Heat-bath dynamics of a binary source with two bits of memory

A doubly infinite stationary sequence of bits continues with a 1 after 00, 01, 10 and 11 with probabilities 1/3, 2/3, 1/2 and 1/4. At rate 1 each site is redrawn given all the others. Bound the generator's gap Δ in equilibrium.

All bounds are rounded outwards (lower ones down, upper ones up), and net rates are rounded down. The percentage width comes from the printed bounds.

Minus the generator is H = Σhᵢ, with projectors hᵢ = 1 − (conditional average over site i). In each context, with a dot for that site, the odds of 0:1 are
16:3 in 00·00
8:3 in 00·01 00·11 01·11 10·00 11·00 11·10
4:9 in 00·10 01·00 01·10
2:9 in 01·01 10·10
4:3 in 10·01 10·11 11·01
16:1 in 11·11

Path coupling gives Δ ≥ κ if a one-site difference between two copies always heals faster, by κ, than it spreads. It spreads to a neighbour at the difference of that neighbour's two flip rates. The worst contexts, one for each net rate:
context | healing rate | spreading rates at offsets −2,−1,1,2 | net
0111·1101 | 1 | 60/143, 44/119, 6/11, 30/77 | −0.725
0011·1110 | 1 | 60/143, 6/11, 44/119, 60/143 | −0.755
1011·1101 | 1 | 30/77, 6/11, 6/11, 30/77 | −67/77
0011·1101 | 1 | 60/143, 6/11, 6/11, 30/77 | −0.901
0011·1100 | 1 | 60/143, 6/11, 6/11, 60/143 | −133/143
So it fails.

On 2 free sites (in parentheses) between fixed ones, the slowest blocks of H are
00(00,01,10,11)00: [[78,−39,−39,0], [−208,379,0,−171], [−208,0,379,−171], [0,−76,−76,152]]/247, eigenvalues 0, 115/247, 379/247, 2
00(00,01,10,11)01 (and 1 more with this spectrum): [[1170,−741,−429,0], [−1976,3857,0,−1881], [−2288,0,4511,−2223], [0,−836,−494,1330]]/2717, characteristic polynomial x(x − 2)(247x² − 494x + 175), eigenvalues 0, 0.460, 1.54, 2
01(00,01,10,11)10 (and 1 more with this spectrum): [[18,−9,−9,0], [−2,5,0,−3], [−2,0,5,−3], [0,−8,−8,16]]/11, eigenvalues 0, 5/11, 17/11, 2
01(00,01,10,11)11 (and 1 more with this spectrum): [[1632,−561,−1071,0], [−748,1105,0,−357], [−238,0,315,−77], [0,−952,−1232,2184]]/1309, characteristic polynomial x(x − 2)(119x² − 238x + 95), eigenvalues 0, 0.551, 1.45, 2
11(00,01,10,11)11: [[102,−51,−51,0], [−68,75,0,−7], [−68,0,75,−7], [0,−112,−112,224]]/119, eigenvalues 0, 75/119, 163/119, 2

On 3 free sites, the slowest blocks of H are
00(000,001,010,011,100,101,110,111)11 (and 1 more with this spectrum): eigenvalues 0, 0.464, 0.958, 1.30, 1.71, …
01(000,001,010,011,100,101,110,111)01 (and 1 more with this spectrum): [[1239,−273,−273,0,−693,0,0,0], [−728,2366,0,−819,0,−819,0,0], [−728,0,2240,−819,0,0,−693,0], [0,−182,−182,637,0,0,0,−273], [−308,0,0,0,1010,−429,−273,0], [0,−182,0,0,−572,1027,0,−273], [0,0,−308,0,−728,0,1465,−429], [0,0,0,−728,0,−728,−572,2028]]/1001, eigenvalues 0, 0.476, 0.963, 1.17, 1.61, …
10(000,001,010,011,100,101,110,111)11 (and 1 more with this spectrum): [[1071,−357,−357,0,−357,0,0,0], [−952,1870,0,−357,0,−561,0,0], [−952,0,2380,−357,0,0,−1071,0], [0,−952,−952,2465,0,0,0,−561], [−952,0,0,0,2584,−561,−1071,0], [0,−748,0,0,−748,1853,0,−357], [0,0,−238,0,−238,0,553,−77], [0,0,0,−748,0,−952,−1232,2932]]/1309, eigenvalues 0, 0.442, 0.938, 1.33, 1.76, …

A short certificate, checked exactly, is M = 0.5{h₁,h₂} + 0.5{h₂,h₃} + {h₁,h₃} + ΣᵢΣ_P aᵢ(P) Pᵢ ≥ 0, where h = ΣP, with one projector P for each context:
context | a₁, a₂, a₃ | 1 − Σa
00·00 | −0.1, 1, −0.13 | 0.23
00·01 | −0.05, 0.75, 0.07 | 0.23
00·10 | 0.5, 0, 0.27 | 0.23
00·11 | 0.45, −0.05, 0.37 | 0.23
01·00 | 0.25, 0.05, 0.47 | 0.23
01·01 | 0.1, 0.21, 0.46 | 0.23
01·10 | 0.5, −0.2, 0.47 | 0.23
01·11 | 0.5, 0.2, 0.07 | 0.23
10·00 | 0.05, 0.75, −0.03 | 0.23
10·01 | 0.4, −0.15, 0.52 | 0.23
10·10 | 0.46, 0.2, 0.11 | 0.23
10·11 | 0.25, 0.3, 0.22 | 0.23
11·00 | 0.4, −0.06, 0.43 | 0.23
11·01 | 0.2, 0.3, 0.27 | 0.23
11·10 | 0.05, 0.21, 0.51 | 0.23
11·11 | 0.15, 0.5, 0.12 | 0.23
The anticommutators have total weight 1 at each distance up to 2, as in H², and farther terms commute and have products ≥ 0. So the translates of M add up to at most H² − 0.23H, and Δ ≥ 0.23.

The transfer matrix on 00, 01, 10, 11 is [[8,4,0,0], [0,0,4,8], [6,6,0,0], [0,0,9,3]]/12. From (x − 1)(72x³ + 6x² + 6x − 5) = 0 its top eigenvalue is 1, with left vector (27, 18, 18, 16) and right (1, 1, 1, 1). So P(000) = 18/79, P(001) = 9/79, P(010) = 6/79, P(011) = 12/79, P(100) = 9/79, P(101) = 9/79, P(110) = 12/79, P(111) = 4/79.

Upper bounds. A test function Σₓe^(ikx)uₓ gives Δ ≤ f/S, its Dirichlet form over its variance, per site. Below, [w] is 1 where the string w occurs and 0 elsewhere. For u = [00] at k = 0, f sums probability × rate × |change|² over one direction of each move that contributes: 00(1→0)00 3/158 × 16/19 × 4; 00(1→0)01 3/158 × 8/11 × 4; 00(1→0)10 9/158 × 4/13 × 1; 00(1→0)11 3/158 × 8/11 × 1; 10(1→0)00 3/158 × 8/11 × 4; 10(1→0)01 3/158 × 4/7 × 4; 10(1→0)10 9/158 × 2/11 × 1; 10(1→0)11 3/158 × 4/7 × 1; 01(1→0)00 9/158 × 4/13 × 1; 01(1→0)01 9/158 × 2/11 × 1; 11(1→0)00 3/158 × 8/11 × 1; 11(1→0)01 3/158 × 4/7 × 1. S is the Fourier sum of the covariances at all distances. The best few distinct bounds from each length of string, with k the best multiple of π/2 or π/3 for each u:
u | mean | covariance at distance 0, 1, … | k | S | f | Δ ≤
[0] | 45/79 | 1530/6241, 108/6241, −129/6241 | 2π/3 | 1386/4819 | 0.185 | 0.644
[00] | 27/79 | 1404/6241, 693/6241, 219/6241 | 0 | 0.537 | 0.323 | 0.602
[11] | 16/79 | 1008/6241, 60/6241, −177/6241 | 2π/3 | 1008/4819 | 0.1306 | 0.625
[000] | 18/79 | 1098/6241, 624/6241, 308/6241 | 0 | 0.5144 | 0.3279 | 0.638
[101] | 9/79 | 630/6241, −81/6241, 75/12482 | 2π/3 | 702/4819 | 0.1064 | 0.731
[0110] | 9/79 | 630/6241, −81/6241, −81/6241, 387/24964 | 2π/3 | 1611/9638 | 0.1109 | 0.664
Optimizing u on 3, 4, 5, 7, 9 sites (4, 8, 16, 64, 256 parameters, 0.7 s) gives Δ ≤ 0.475, 0.4669, 0.4648, 0.4639, 0.4638 at k = 5π/8.

Lower bounds. Let εₘ be the least nonzero level of m consecutive terms with the worst fixed boundary. Terms more than 2 apart commute, so their products are ≥ 0, and ‖h‖ ≤ 1. Squaring the block and adding its translates, as Knabe did, then gives Δ ≥ (mεₘ − 2²)/(m − 2), which no length below makes positive. More flexibly, a semidefinite program makes Σᵢⱼhᵢhⱼ/(m − |i − j|) − γΣhᵢ/m + Y⊗1 − 1⊗Y ≥ 0 on the block, where Y acts on the excited states of m − 1 terms, within each class of strings that they connect. Over all translates Y cancels and only distant products are missing, so H² ≥ γH and Δ ≥ γ.
m | largest matrix | εₘ ≥ | that boundary | unknowns in Y | γ | seconds
3 | 8 | 0.4415 | 10…11 | 96 | 0.378 | 0.1
4 | 16 | 0.4346 | 11…11 | 448 | 0.424 | 0.2
5 | 32 | 0.4463 | 01…11 | 1920 | 0.449 | 2
6 | 64 | 0.4430 | 10…11 | 7936 | 0.4585 | 76
7 | 128 | 0.4413 | 11…11 | – | not run | 0.1
8 | 256 | 0.4521 | 01…11 | – | not run | 0.6

What mattered at m = 5. Each version of that inequality is limited by a worst block state (uncertified), whose products at distance 0, 1, … add up to about the best γ, in units of its energy. With Y = 0 it has 18, 25, 14, 25, 18% of its energy on successive terms, whereas Y forces equal shares.
version | % of its energy in the leading contexts | products by distance | γ
Y = 0 | 01·01: 16, 10·10: 16, 01·11: 15, 11·10: 15, the rest: 38 | 1.000, −0.443, −0.315, 0.009, 0.001 | 0.252
no products beyond distance 2 | 01·01: 17, 10·10: 17, 11·11: 7, 10·11: 7, the rest: 52 | 1.000, −0.372, −0.231 | 0.397
full | 01·01: 13, 10·10: 13, 10·11: 8, 11·01: 8, the rest: 58 | 1.000, −0.278, −0.293, 0.014, 0.006 | 0.449

So 0.4585 ≤ Δ ≤ 0.4638, a width of 1.1% of the upper bound.